Casimir bounds for spins 1 on a sawtooth chain of 3 triangles

All 7 sites have spin s = 1. H = Σ J Sᵢ·Sⱼ over 9 bonds:
J = 2 on 1–2, 2–3, 3–4, 4–5, 5–6, 6–7
J = 1 on 1–3, 3–5, 5–7
Bound E₀, the lowest of its 2187 energies, by splitting H into solvable pieces.

Bounds are rounded outwards (lower ones down, upper ones up). Gaps, the slack and its shares come from the printed numbers.

If H is a sum of pieces, E₀ is at least the sum of their lowest eigenvalues. S(A) sums the spins on the sites A, so S(A)² = Σ s(s+1) + 2Σ Sᵢ·Sⱼ. Two such spins of sizes a and b, coupled to c (written a ⊗ b → c), have S(A)·S(B) = [c(c+1) − a(a+1) − b(b+1)]/2. Images are under (1 7)(2 6)(3 5).

Minimizing each bond, E₀ ≥ −6×2×1×(1 + 1) − 3×1×(1 + 1) = −30. That would need S₃·S(1,2,4,5) = −4×2 = −8, below its minimum −5.

A star is a site with some of its neighbours. A linear program shares the couplings among stars:
  0.5 S₃·S(1,2,4,5) ≥ −0.5×1×(4 + 1) = −2.5; likewise S₅·S(3,4,6,7)
  0.5 S₁·S(2,3) ≥ −0.5×1×(2 + 1) = −1.5; likewise S₇·S(5,6)
  1.5 S₂·S(1,3) ≥ −1.5×1×(2 + 1) = −4.5; likewise S₆·S(5,7)
  1.5 S₄·S(3,5) ≥ −1.5×1×(2 + 1) = −4.5
Pairs in several pieces get their full J: 1.5 + 0.5 = 2 on 1–2, 2–3, 3–4; 2×0.5 = 1 on 1–3, 3–5 (and pairs equivalent by symmetry). So E₀ ≥ −2×2.5 − 2×1.5 − 2×4.5 − 4.5 = −21.5. No weights do better: ⟨Sᵢ·Sⱼ⟩ = −2 on 1–2, 6–7; −1 on 1–3, 2–3, 5–6, 5–7; −1.5 on 3–4, 3–5, 4–5 obeys all such inequalities at this energy. But it makes S(3,4,5)² = 6 + 2×(−3×1.5) = −3, below its minimum 0.

Adding triangles:
  0.5 S(1,2,3)² ≥ 0; likewise S(5,6,7)²
  S₂·S(1,3) ≥ −1×(2 + 1) = −3; likewise S₆·S(5,7)
  0.5 S(3,4,5)² ≥ 0
  S₄·S(3,5) ≥ −1×(2 + 1) = −3
Pairs in several pieces get their full J: 2×1 = 2 on 1–2, 2–3, 3–4 (and pairs equivalent by symmetry). Subtract the squares' s(s+1) terms, 4.5×2 = 9. So E₀ ≥ −2×3 − 3 − 9 = −18.

S(A)², S(B)² and S(A)·S(B) commute, so mixed pieces are solvable too, bonded or not:
  2 S₂·S(1,3) + 0.5 S(1,3)² is least at 1 ⊗ 2 → 1: 2×(−3) + 0.5×6 = −3 [2 images]
  2 S₄·S(3,5) + 0.5 S(3,5)² is least at 1 ⊗ 2 → 1: 2×(−3) + 0.5×6 = −3
Subtract the squares' s(s+1) terms, 3×2 = 6. So E₀ ≥ −2×3 − 3 − 6 = −15.

Any state's mean energy bounds E₀ from above. A collinear state with 2, 4, 6 down frustrates 1–3, 3–5, 5–7 and gives −6×2 + 3×1 = −9. In a coupled state Sᵢ acts as gᵢS(A) (projection theorem), with g = 1 at first. Joining A to B adds the energy K times the product S(A)·S(B), where K = Σ J gᵢgⱼ over the bonds between them:
  Align S(5,7) to 2: g = 1/2, inner bonds 1×1 = 1.
  S(5,7) with S₆, 2 ⊗ 1 → 1: product (2 − 6 − 2)/2 = −3, K = 2×2×(1/2) = 2, energy −6; g scales by (6 − 3)/2 = 3/2 and −1/2.
  S₃ with S(5,6,7), 1 ⊗ 1 → 2: product (6 − 2 − 2)/2 = 1, K = 1×(3/4) = 0.75, energy 0.75; g scales by 1/2 and 1/2.
  S(3,5,6,7) with S₄, 2 ⊗ 1 → 1: product (2 − 6 − 2)/2 = −3, K = 2×(1/2) + 2×(3/8) = 1.75, energy −5.25; g scales by (6 − 3)/2 = 3/2 and −1/2.
  S₁ with S(3…7), 1 ⊗ 1 → 2: product (6 − 2 − 2)/2 = 1, K = 1×(3/4) = 0.75, energy 0.75; g scales by 1/2 and 1/2.
  S(1,3…7) with S₂, 2 ⊗ 1 → 1: product (2 − 6 − 2)/2 = −3, K = 2×(1/2) + 2×(3/8) = 1.75, energy −5.25.
So E₀ ≤ 1 − 6 + 2×0.75 − 2×5.25 = −14, with S = 1.

method | certified E₀ | relative gap to −14.8833
9 bonds | ≥ −30.000 | 102%
+ 27 stars | ≥ −21.500 | 44%
+ 3 triangles | ≥ −18.000 | 21%
3 pieces as above | ≥ −15.000 | 0.78%
SDP, ⟨O†O⟩ ≥ 0 for O linear in the spins (12 moments, <0.1 s) | ≥ −18.001 | 21%
SDP, O quadratic (135 moments, <0.1 s) | ≥ −15.175 | 2.0%
collinear | ≤ −9.000 | 40%
coupled | ≤ −14.000 | 5.9%
diagonalization (blocks ≤ 105, <0.1 s) | −14.8834 to −14.8833 | 0

Uncertified ⟨Sᵢ·Sⱼ⟩, averaged over images, in the ground state (coupled state in brackets): −1.452 (−1.500) on 1–2, 0.528 (0.875) on 1–3, −1.297 (−1.313) on 2–3, −1.345 (−1.313) on 3–4, 0.438 (0.750) on 3–5. The last split's slack, −14.8833 + 15 = 0.1167, divides among its pieces by how far their means in that state (from unrounded correlations) exceed their minima:
piece | mean | minimum | share with images
2 S₂·S(1,3) + 0.5 S(1,3)² | −2.9699 | −3 | 52%
2 S₄·S(3,5) + 0.5 S(3,5)² | −2.9435 | −3 | 48%

Diagonalization finds S = 0 for the ground state, not the coupled state's 1. It puts other total spins, led by 1, above −14.8815, so at least 0.0018 higher.